Density-matrix bounds for ClMgF as F–Mg–Cl bends, (8e, 8o)

The model geometry is linear, with these bond lengths in Å: Mg–F 1.75; Mg–Cl 2.19. From there the angle F–Mg–Cl is set to θ = 90°, 105°, 120°, 135°, 150°, 165° and 180°. At each point H is the Coulomb Hamiltonian of 8 electrons in the 8 natural orbitals of a ¹A′ CASSCF/def2-SVP solution, with 15 inner orbitals (12 a′, 3 a″) kept full. This finite model is defined by its integrals in double precision, and its lower bounds say nothing about the continuum.

Orbitals at 165° (Cs labels; main atomic weights; outer means beyond the valence shells):
1 (a′): on Cl; Cl 3p 68%, Cl 3s 20%
2 (a′): F 2p
3 (a″): F 2pπ
4 (a′): F 2p
5 (a′): partly outer F p
6 (a″), 7 (a′): outer F p
8 (a′): partly outer

E(θ) is H's lowest singlet eigenvalue, in millihartree (mEh) from −758.398 hartree. The correlation energy will mean its depth below the restricted Hartree–Fock solution of H that is reached from Φ, the closed-shell determinant of these orbitals with most weight in that state. How do the lower bounds hold up along this path, and do MP2 or coupled cluster fall below them?

Energy bounds are rounded outwards (lower ones down, upper ones up), and MP2, CCSD and CCSD(T) energies towards E. The bounds' gaps, and the percentages that follow, come from the printed numbers.

⟨H⟩ is linear in the one- and two-electron density matrices (the moments), so its minimum under conditions that every state obeys is a lower bound, here certified in interval arithmetic. The minimizing moments are called the optimum. With annihilators a, occupations n = a†a and their total N, ⟨B†B⟩ ≥ 0 for any linear combination B of monomials aa (D), a†a† (Q) or a†a (G). For aaa (T1) or a†aa (T2), the three-electron terms cancel in ⟨B†B + BB†⟩ ≥ 0. The moments are spin-invariant, and obey the sum rules ⟨X(N − 8)⟩ = ⟨XS_z⟩ = 0 for X = 1 or a†a.

Full CI gives the trial state Ψ (¹A′), which is numerically exact, so the gaps below are the lower bounds' own slack.
θ | natural occupations | weight of Φ | correlation energy | E ≤
90° | 1.99 1.98 1.98 1.98 0.02 0.02 0.02 0.01 | 0.97 | 106 | −41.290
105° | 1.99 1.98 1.98 1.98 0.02 0.02 0.02 0.01 | 0.97 | 106 | −66.308
120° | 1.99 1.98 1.98 1.98 0.02 0.02 0.02 0.01 | 0.97 | 106 | −82.715
135° | 1.99 1.98 1.98 1.98 0.02 0.02 0.02 0.01 | 0.97 | 106 | −94.006
150° | 1.99 1.98 1.98 1.98 0.02 0.02 0.02 0.01 | 0.97 | 106 | −101.547
165° | 1.99 1.98 1.98 1.98 0.02 0.02 0.02 0.01 | 0.97 | 106 | −105.775
180° | 1.99 1.98 1.98 1.98 0.02 0.02 0.02 0.01 | 0.97 | 106 | −107.092

Lower bounds, with each gap as a share of the correlation energy:
θ | DQ | DQG | DQG+T1 | DQG+T1+T2
90° | −541 (471%) | −43.062 (1.7%) | −42.577 (1.2%) | −41.508 (0.21%)
105° | −565 (470%) | −68.071 (1.7%) | −67.586 (1.2%) | −66.527 (0.21%)
120° | −581 (470%) | −84.467 (1.7%) | −83.986 (1.2%) | −82.935 (0.21%)
135° | −592 (470%) | −95.751 (1.6%) | −95.274 (1.2%) | −94.226 (0.21%)
150° | −600 (470%) | −103.290 (1.6%) | −102.813 (1.2%) | −101.768 (0.21%)
165° | −604 (470%) | −107.518 (1.6%) | −107.040 (1.2%) | −105.997 (0.21%)
180° | −606 (471%) | −108.835 (1.6%) | −108.357 (1.2%) | −107.314 (0.21%)
mean seconds | 0.2 | 0.4 | 0.9 | 6.8

Next is the DQG optimum, uncertified. An eigenvalue is the least value of a condition's mean square over B with coefficients of norm 1 (– if above −10⁻⁵).
θ | DQG gap | largest difference from Ψ's occupations | T1 eigenvalue | T2 eigenvalue | gap closed by T1
90° | 1.772 | 0.0012 | −0.00099 | −0.0016 | 27%
105° | 1.763 | 0.0011 | −0.00096 | −0.0015 | 28%
120° | 1.752 | 0.0010 | −0.00093 | −0.0015 | 27%
135° | 1.745 | 0.0010 | −0.00092 | −0.0015 | 27%
150° | 1.743 | 0.0010 | −0.00091 | −0.0015 | 27%
165° | 1.743 | 0.0010 | −0.00091 | −0.0015 | 27%
180° | 1.743 | 0.0010 | −0.00091 | −0.0015 | 27%

At 90°, where the DQG gap is largest in mEh, Ψ has the leading weights |22220000⟩ 0.966, |22111100⟩ 0.0061, |21120110⟩ 0.0049 (digits are occupations of that point's natural orbitals, in order). The DQG optimum violates T2, for example on orbitals 1 [σ(Mg–Cl)], 3 [F 2pπ], 5 [partly outer F p], 7 [outer F p] and 8 [partly outer]. Take B₁ = a†₃↓a₅↑a₁↑, B₂ = a†₃↓a₇↑a₁↑ and B₃ = a†₃↓a₈↑a₁↑ (braces are anticommutators).
rounded mean of | Ψ | DQG
{B₁†, B₁} = n₁↑(1−n₃↓)n₅↑ + (1−n₁↑)n₃↓(1−n₅↑) = n₃↓ − n₁↑n₃↓ + n₁↑n₅↑ − n₃↓n₅↑ | 0.00715 | 0.00582
{B₂†, B₂} = n₁↑(1−n₃↓)n₇↑ + (1−n₁↑)n₃↓(1−n₇↑) | 0.00648 | 0.00499
{B₃†, B₃} = n₁↑(1−n₃↓)n₈↑ + (1−n₁↑)n₃↓(1−n₈↑) | 0.00109 | 0.00044
{B₁†, B₂} = [n₁↑(1−n₃↓) − (1−n₁↑)n₃↓]a†₅↑a₇↑ = (n₁↑ − n₃↓)a†₅↑a₇↑ | −0.00056 | −0.00035
{B₁†, B₃} = [n₁↑(1−n₃↓) − (1−n₁↑)n₃↓]a†₅↑a₈↑ = (n₁↑ − n₃↓)a†₅↑a₈↑ | −0.00149 | −0.00141
{B₂†, B₃} = [n₁↑(1−n₃↓) − (1−n₁↑)n₃↓]a†₇↑a₈↑ = (n₁↑ − n₃↓)a†₇↑a₈↑ | −0.00182 | −0.00164
For B = B₁ + B₂ + 3B₃, the last column gives ⟨B†B + BB†⟩ = 0.00582 + 0.00499 + 9×0.00044 − 2×0.00035 − 6×0.00141 − 6×0.00164 = −0.00423, against 0.00246 in Ψ. Alone, this 3×3 block gives E ≥ −43.044, closing 1.0% of the gap.

That optimum also violates T1, for example on orbitals 1 [σ(Mg–Cl)], 5 [partly outer F p], 7 [outer F p] and 8 [partly outer]. Take B₁ = a₇↑a₅↑a₁↓ and B₂ = a₈↑a₅↑a₁↓.
rounded mean of | Ψ | DQG
{B₁†, B₁} = n₁↓n₅↑n₇↑ + (1−n₁↓)(1−n₅↑)(1−n₇↑) = 1 − n₁↓ − n₅↑ − n₇↑ + n₁↓n₅↑ + n₁↓n₇↑ + n₅↑n₇↑ | 0.0054 | 0.0043
{B₂†, B₂} = n₁↓n₅↑n₈↑ + (1−n₁↓)(1−n₅↑)(1−n₈↑) | 0.0007 | 0.0000
{B₁†, B₂} = [n₁↓n₅↑ − (1−n₁↓)(1−n₅↑)]a†₇↑a₈↑ = −(1 − n₁↓ − n₅↑)a†₇↑a₈↑ | −0.0017 | −0.0016
In the last column B₂ has a mean square of about zero, which by Cauchy–Schwarz leaves no room for such a cross term. For B = B₁ + 2B₂, ⟨B†B + BB†⟩ = 0.0043 + 4×0.0000 − 4×0.0016 = −0.0021, against 0.0014 in Ψ. Alone, this 2×2 block gives E ≥ −43.047, closing 0.8% of the gap.

At 165°, Ψ has the leading weights |22220000⟩ 0.967, |21120110⟩ 0.0051, |22111100⟩ 0.0050. The DQG optimum violates T1, for example on orbitals 1 [on Cl], 5 [partly outer F p] and 8 [partly outer]. For B = a₈↑a₅↑a₁↓, {B†, B} = n₁↓n₅↑n₈↑ + (1−n₁↓)(1−n₅↑)(1−n₈↑) = 1 − n₁↓ − n₅↑ − n₈↑ + n₁↓n₅↑ + n₁↓n₈↑ + n₅↑n₈↑ has the mean 0.0001 in Ψ, but −0.0005 in that optimum. Alone, this inequality gives E ≥ −107.480, closing 2.2% of the gap.

That optimum also violates T2, for example on orbitals 1 [on Cl], 3 [F 2pπ] and 8 [partly outer]. For B = a†₃↓a₈↓a₁↑, {B†, B} = n₁↑(1−n₃↓)n₈↓ + (1−n₁↑)n₃↓(1−n₈↓) = n₃↓ − n₁↑n₃↓ + n₁↑n₈↓ − n₃↓n₈↓ has the mean 0.0003 in Ψ, but −0.0003 in that optimum. Alone, this inequality gives E ≥ −107.515, closing 0.2% of the gap.

At 180°, Ψ has the leading weights |22220000⟩ 0.967, |21120110⟩ 0.0059, |21211100⟩ 0.0055. The DQG optimum violates T1, for example on orbitals 1 [on Cl], 5 [partly outer F p] and 8 [partly outer]. For B = a₈↑a₅↑a₁↓, {B†, B} = n₁↓n₅↑n₈↑ + (1−n₁↓)(1−n₅↑)(1−n₈↑) = 1 − n₁↓ − n₅↑ − n₈↑ + n₁↓n₅↑ + n₁↓n₈↑ + n₅↑n₈↑ has the rounded mean 0.0000 in Ψ, but −0.0005 in that optimum. Alone, this inequality, the better of two tried, gives E ≥ −108.781, closing 3.1% of the gap.

MP2, CCSD (iterated from the CISD amplitudes) and CCSD(T) are floating-point values for the same H, on the restricted Hartree–Fock solution that Φ relaxes to.
θ | HOMO–LUMO gap (hartree) | MP2 | CCSD | CCSD(T)
90° | 1.06 | −38.5 | −40.51 | −40.94
105° | 1.11 | −63.4 | −65.53 | −65.96
120° | 1.14 | −79.8 | −81.94 | −82.37
135° | 1.16 | −91.1 | −93.23 | −93.66
150° | 1.18 | −98.6 | −100.77 | −101.20
165° | 1.19 | −102.9 | −105.00 | −105.43
180° | 1.20 | −104.2 | −106.32 | −106.75
All the values shown lie above the upper bounds, and so above E.

One point's lower bound and another's upper bound enclose E(90°) − E(180°), which the trial energies put at 65.802.
conditions | at least | at most | width over that
DQG | −43.062 − (−107.092) = 64.03 | −41.290 − (−108.835) = 67.545 | 5.3%
DQG+T1 | −42.577 − (−107.092) = 64.515 | −41.290 − (−108.357) = 67.067 | 3.9%
DQG+T1+T2 | −41.508 − (−107.092) = 65.584 | −41.290 − (−107.314) = 66.024 | 0.67%
DQG+T1 proves that 180° is the lowest of these points in this orbital space, whereas DQG cannot rule out 165°.